Frustrating spins 5/2 on a bow tie

All 5 sites have spin s = 5/2. H = Σ J Sᵢ·Sⱼ over 6 bonds:
J = 1 on 1–3, 1–5, 2–3, 4–5
J = x on 1–2, 1–4
As x rises from 0, bound the first point x* at which the ground state's total spin changes.

Bounds are rounded outwards (lower ones down, upper ones up), and the intercepts and slopes of the states' lines are rounded up. Percentages come from the printed bounds.

Write H = A + xB. For x ≤ 0, Lieb–Mattis applies to the sublattices {1,2,4} and {3,5}, of spins 3×5/2 = 15/2 and 2×5/2 = 5, so S = 5/2. Let E be the lowest energy with S = 5/2, and F that of the other 12 sectors. Certified diagonalization (<0.1 s) gives, at x = 0:
S | multiplets | energy ≥ | slope ⟨B⟩ ≤
1/2 | 45 | −26.427 | 6.303
3/2 | 84 | −28.001 | 9.115
5/2 | 111 | −29.487 | 11.944
7/2 | 120 | −27.179 | 11.822
9/2 | 115 | −24.234 | 11.625
11/2 | 100 | −20.646 | 11.368
The 7 sectors left out have energy ≥ −16.399.

Split B into solvable pieces, with S(…) summing spins:
  S₁·S(2,4) ≥ −(5/2)×(5 + 1) = −15
So B ≥ −15. By Weyl, F ≥ −28.001 − 15x while E's state at x = 0 gives E ≤ −29.486 + 11.944x, so x* ≥ 1.485/26.944 ≥ 0.0551.

E and F are concave, so they lie above their chords and below their states' lines ⟨A⟩ + x⟨B⟩. The spin holds while one of E's lines is under F's chords, and has changed once one of F's lines is under E's chords. A coarse scan first finds the spin changed at x = 1, so start there.
x = 1: E ≥ −23.501 with line −15.999 − 7.5x, and F ≥ −24.001 (S = 3/2) with line −17.749 − 6.249x.
  −29.486 + 11.944x minus F's chord is −1.485 at 0 and 6.459 at 1, so x* ≥ 1×1.485/7.944 ≥ 0.18.
  −17.749 − 6.249x minus E's chord is 11.738 at 0 and −0.497 at 1, so x* ≤ 1×11.738/12.235 ≤ 0.96.
x = 0.5: E ≥ −23.698 with line −29.042 + 10.69x, and F ≥ −23.622 (S = 3/2) with line −27.672 + 8.102x.
  [0, 0.5] is safe: at worst, at 0.5, −23.697 < −23.622.
  −29.042 + 10.69x minus F's chord is −0.075 at 0.5 and 5.649 at 1, so x* ≥ 0.5 + 0.5×0.075/5.724 ≥ 0.50.
  −17.749 − 6.249x minus E's chord is 2.8245 at 0.5 and −0.497 at 1, so x* ≤ 0.5 + 0.5×2.8245/3.3215 ≤ 0.93.
x = 0.7: E ≥ −22.189 with line −23.076 + 1.27x, and F ≥ −22.884 (S = 3/2) with line −22.773 − 0.157x.
  −29.042 + 10.69x minus F's chord is −0.075 at 0.5 and 1.325 at 0.7, so x* ≥ 0.5 + 0.2×0.075/1.4 ≥ 0.510.
  −22.773 − 0.157x minus E's chord is 0.8465 at 0.5 and −0.6939 at 0.7, so x* ≤ 0.5 + 0.2×0.8465/1.5404 ≤ 0.610.
x = 0.55: E ≥ −23.179 with line −28.676 + 9.998x, and F ≥ −23.242 (S = 1/2) with line −25.899 + 4.834x.
  −29.042 + 10.69x minus F's chord is −0.075 at 0.5 and 0.0795 at 0.55, so x* ≥ 0.5 + 0.05×0.075/0.1545 ≥ 0.5242.
  −27.672 + 8.102x minus E's chord is 0.077 at 0.5 and −0.0369 at 0.55, so x* ≤ 0.5 + 0.05×0.077/0.1139 ≤ 0.5339.
x = 0.53: E ≥ −23.3817 with line −28.857 + 10.3311x, and F ≥ −23.3814 (S = 3/2) with line −27.5709 + 7.9048x.
  [0.5, 0.53] is safe: at worst, at 0.53, −23.3815 < −23.3814.
  −28.857 + 10.3311x minus F's chord is −0.000117 at 0.53 and 0.067105 at 0.55, so x* ≥ 0.53 + 0.02×0.000117/0.067222 ≥ 0.5300.
  −27.5709 + 7.9048x minus E's chord is 0.000344 at 0.53 and −0.04426 at 0.55, so x* ≤ 0.53 + 0.02×0.000344/0.044604 ≤ 0.5302.

So 0.5300 ≤ x* ≤ 0.5302. The width is 0.038% of the lower end, and Weyl's bound reached 10% of that end. To first order in x, S = 3/2 would cross at (−28.001 + 29.487)/(11.944 − 9.115) ≈ 0.525. Classical spins start to cant near 0.500. Further diagonalization finds a ground state with S = 3/2 at x = 0.532, 1 and 1.5; S = 5/2 at x = 2, 3, 5 and 10.